Exact dimer ground states of a spin-(1, 1, ½, ½) chain with two dimers per cell

Each cell n ∈ ℤ has spins aₙ, bₙ, cₙ and dₙ of lengths 1, 1, ½ and ½ (ħ = 1), in that order. With Tₙ = aₙ + bₙ and Uₙ = cₙ + dₙ,

H = D + λV, D = Σₙ [0.5 Tₙ² + 0.5 Uₙ²], V = Σₙ [cₙ·Tₙ₊₁ + dₙ·Tₙ₊₁ + 2 aₙ·Uₙ + bₙ·Uₙ].

Singlets on these dimers have energy 0. Bracket the range −λ₋ ≤ λ ≤ λ₊ in which no state is lower.

Bounds are rounded outwards (lower ones down, upper ones up), but values after ≈ are rounded to the nearest. Percentages come from the printed bounds.

If C is a spin, or a sum of spins, outside a dimer of total spin T, and has length at most ℓ, then −r T²/2 ≤ C·T ≤ ℓ T²/2, with r = 1 for ℓ = ½ and ℓ + 1 otherwise, the triplet being the worst case. H ≥ 0 as long as each dimer's term in D pays for its terms in λV.

For λ > 0, the terms of V, grouped by dimer, obey (cₙ₋₁ + dₙ₋₁)·Tₙ ≥ −2 Tₙ²/2 and (aₙ + bₙ)·Uₙ + aₙ·Uₙ ≥ −(3 + 2) Uₙ²/2, so λ₊ ≥ 1/5. H is also the sum of the translates of

0.25 T₁² + 0.25 T₂² + 0.5 U₁² + λ[c₁·T₂ + d₁·T₂ + 2 a₁·U₁ + b₁·U₁],

which on a₁…b₂ first turns negative at |λ| = 0.5000 for total spin 0, 0.4834 for 1, 0.5370 for 2 and 0.6217 for 3 (and no sooner for any other), so λ₊ ≥ 0.483.

Any state with ⟨λV⟩ < 0 wins once |λ| > ⟨D⟩/|⟨V⟩|. Trial states that gained little or nothing are left out. As a product state that repeats every two cells, couple b₁ + c₁ (spin 3/2) with a₁ to total spin ½, pointing up, so that ⟨a₁·b₁⟩ = −5/3, ⟨a₁·c₁⟩ = −5/6, ⟨bᶻ₁⟩ = 5/9, ⟨cᶻ₁⟩ = 5/18 and ⟨aᶻ₁⟩ = −1/3; couple b₂ with d₁ to total spin ½, pointing down, so that ⟨d₁·b₂⟩ = −1, ⟨bᶻ₂⟩ = −2/3 and ⟨dᶻ₁⟩ = 1/6; couple a₂ with c₂ + d₂ (spin 1) to a singlet, so that, for example, ⟨a₂·c₂⟩ = −1. Per cell this has ⟨D⟩ = 223/108 and ⟨V⟩ = −86/27, so λ₊ ≤ 223/344 ≈ 0.6483. The best state of a finite run, with singlets elsewhere, gives λ₊ ≤ 0.6458 on c₁…d₂ (total spin 0) and 0.5724 on a₁…d₂ (0). Matrix-product states of bond dimension χ give λ₊ ≤ 2.0620/3.6843 ≤ 0.5597 (χ = 4), 1.9202/3.7861 ≤ 0.5072 (χ = 8) and 1.8895/3.7338 ≤ 0.5061 (χ = 16). Sharing each term among its copies in a cluster, equally or optimally, gives these lower bounds on λ₊:

best cluster tried of each length | equal shares | optimized | short of 0.5061 by | time
a₁…b₂ | 0.483 | 0.483 | 4.6% | 0.05 s
a₁…c₂ | 0.483 | 0.483 | 4.6% | 0.07 s
a₁…d₂ | 0.450 | 0.495 | 2.2% | 0.2 s
d₁…d₃ | 0.471 | 0.4970 | 1.8% | 0.6 s
c₁…d₃ | 0.468 | 0.5002 | 1.2% | 3 s

So 0.5002 ≤ λ₊ ≤ 0.5061. The lower bound comes from the row c₁…d₃, and the upper from the state with χ = 16, by separate certificates that are not printed.

For λ < 0, the terms of −V, grouped by dimer, obey −(cₙ₋₁ + dₙ₋₁)·Tₙ ≥ −Tₙ²/2 and −(aₙ + bₙ)·Uₙ − aₙ·Uₙ ≥ −(2 + 1) Uₙ²/2, so λ₋ ≥ 1/3. H is also the sum of the translates of

0.3 T₁² + 0.2 T₂² + 0.5 U₁² + λ[c₁·T₂ + d₁·T₂ + 2 a₁·U₁ + b₁·U₁],

which on a₁…b₂ first turns negative at |λ| = 0.9034 for total spin 2, 0.7534 for 3, 0.7663 for 4 and 0.8000 for 5 (and no sooner for any other), so λ₋ ≥ 0.753.

As a product state that repeats every cell, point a₁, b₁, c₁, d₁ up. Per cell this has ⟨D⟩ = 4 and ⟨V⟩ = 5, so λ₋ ≤ 4/5. Matrix-product states give λ₋ ≤ 2.1082/2.7870 ≤ 0.7565 (χ = 8). The shares printed above for a₁…b₂ are rounded, so its optimized bound below is higher. Clusters give these lower bounds on λ₋:

best cluster tried of each length | equal shares | optimized | short of 0.7565 by | time
a₁…b₂ | 0.7499 | 0.7541 | 0.32% | 0.03 s
d₁…b₃ | 0.705 | 0.7543 | 0.29% | 0.05 s
c₁…b₃ | 0.603 | 0.7544 | 0.28% | 0.1 s
d₁…d₃ | 0.738 | 0.7547 | 0.24% | 0.5 s
c₁…d₃ | 0.7543 | 0.7548 | 0.22% | 3 s

So 0.7548 ≤ λ₋ ≤ 0.7565. The lower bound comes from the row c₁…d₃, and the upper from the state with χ = 8, by separate certificates that are not printed.